Zero-point energy of HAuF⁻ with the exact kinetic energy

In HAuF⁻, let ρ₁ and ρ₂ be the vectors from the central Au to H and F, in units of 1.57 and 2.071 Å, and θ the angle between them. Put uᵢ = 1/|ρᵢ|, zᵢ = 1 − uᵢ and d = cos θ + 1. With the commonest isotopes and the centre of mass removed, in cm⁻¹,

H = −6.786∇₁² − 0.2069∇₂² − (0.1863∇₁ + 0.1413∇₂)² + V₁ + V₂ + (6.786u₁² + 0.2069u₂²)(3620d − 160d²) + W,
V₁ = 169000z₁² − 73000z₁³ + 100000z₁⁶,
V₂ = 204000z₂² − 412000z₂³ + 60000000z₂⁶,
W = 22000z₁z₂.

The potential was fitted to B3LYP/def2-TZVPPD gradients near equilibrium, except for the sixth powers, which were added to keep each Vᵢ above most of its quadratic term. The rounded numbers define H. Bound the lowest of its levels E₀ ≤ E₁ ≤ … with zero angular momentum. All claims are about this model, not about experiment.

Bounds, including any figure marked "at least", are rounded outwards (lower ones down, upper ones up), and the coefficients of inequalities in the safe direction. Gaps and percentages come from the printed bounds.

Three steps lead to a solvable operator below H. The term with the sum of gradients is the central Au atom's kinetic energy, which is nonnegative and is dropped. By Sturm's theorem V₁ ≥ 137000z₁² and V₂ ≥ 167000z₂². And completing squares, 22000z₁z₂ ≥ −4370z₁² − 27700z₂².

At zero angular momentum ψ depends only on the lengths ρᵢ and on c = cos θ, and on ρ₁ρ₂ψ each −∇ᵢ² acts as −∂²/∂ρᵢ² + uᵢ²L², with L² = −∂_c(1 − c²)∂_c. What is left therefore separates, since both bonds see the same angular operator L² + 3620d − 160d². Its lowest levels λ are at least 84.54 and 253.44, as found in Legendre polynomials with the potential among high degrees replaced by its minimum.

Each bond is then a Kratzer problem k(−∂²/∂ρ² + λu²) + Dz², with levels D(1 − g/n²) for g = D/k and n = v + ½ + √(g + λ + ¼), v = 0, 1, …. For Au–H, k = 6.786 and D = 137000 − 4370 = 132630, so g ≈ 19544.7 and the lowest has n − √g ≈ 0.802922 and an energy of at least 1510.43. For Au–F, k = 0.2069 and D = 167000 − 27700 = 139300, so g ≈ 673272 and the lowest has n − √g ≈ 0.551666 and an energy of at least 187.12. Adding the two bonds' energies at the same λ, for quanta (v₁, v₂, angular), gives E₀ ≥ 1697.55 from (0, 0, 0), E₁ ≥ 2035.78 from (0, 1, 0), E₂ ≥ 2372.78 from (0, 2, 0) and E₃ ≥ 2708.56 from (0, 3, 0) (100 ms).

That bound on E₀ is 170.6 under the best upper bound below, or 9.1% of E₀. In the best trial state below (uncertified), the central atom's kinetic energy accounts for 16.2 of it, the lowered stretching curves for 117.0 and the cross terms for 28.6; the other 8.8 is gained by relaxing the state.

Now take ρ₁^157.9 exp(−157ρ₁) ρ₂^949.6 exp(−948ρ₂) (1 − cos θ)^84 times a polynomial in ρ₁, ρ₂ and cos θ. All integrals are rational multiples of its norm (3.2 s). The Ritz energy ε is an upper bound, and with E₁ ≥ 2035.78 and the variance σ², Temple's lower bound is ε − σ²/(2035.78 − ε), provided that the denominator is positive.

degree | functions | ε | σ² | Temple's bound | gap/E₀
0 | 1 | 1870 | 2766 | 1852 | 0.96%
2 | 10 | 1868.4 | 1149 | 1861.5 | 0.37%
4 | 35 | 1868.124 | 5.291 | 1868.092 | 0.0017%
6 | 84 | 1868.12315 | 0.07314 | 1868.12270 | 2.4×10⁻⁵%
8 | 165 | 1868.12314 | 0.0005791 | 1868.12313 | 5.4×10⁻⁷%

So 1868.12313 ≤ E₀ ≤ 1868.12314 for HAuF⁻. The harmonic frequencies of this H are 2146.9, 599.6, 599.6 and 429.5, and half their sum, 1887.8, is too high by at least 19. The best state has ⟨z₁⟩ = 0.0116, ⟨z₂⟩ = 0.00212 and ⟨d⟩ = 0.012, uncertified.

Gaps and ratios use the printed bounds unless stated. Intermediate decimals and uncertified values are each rounded from full precision, but the half sum and the gain from relaxing use the printed ones. The final lower bound is the row of degree 8.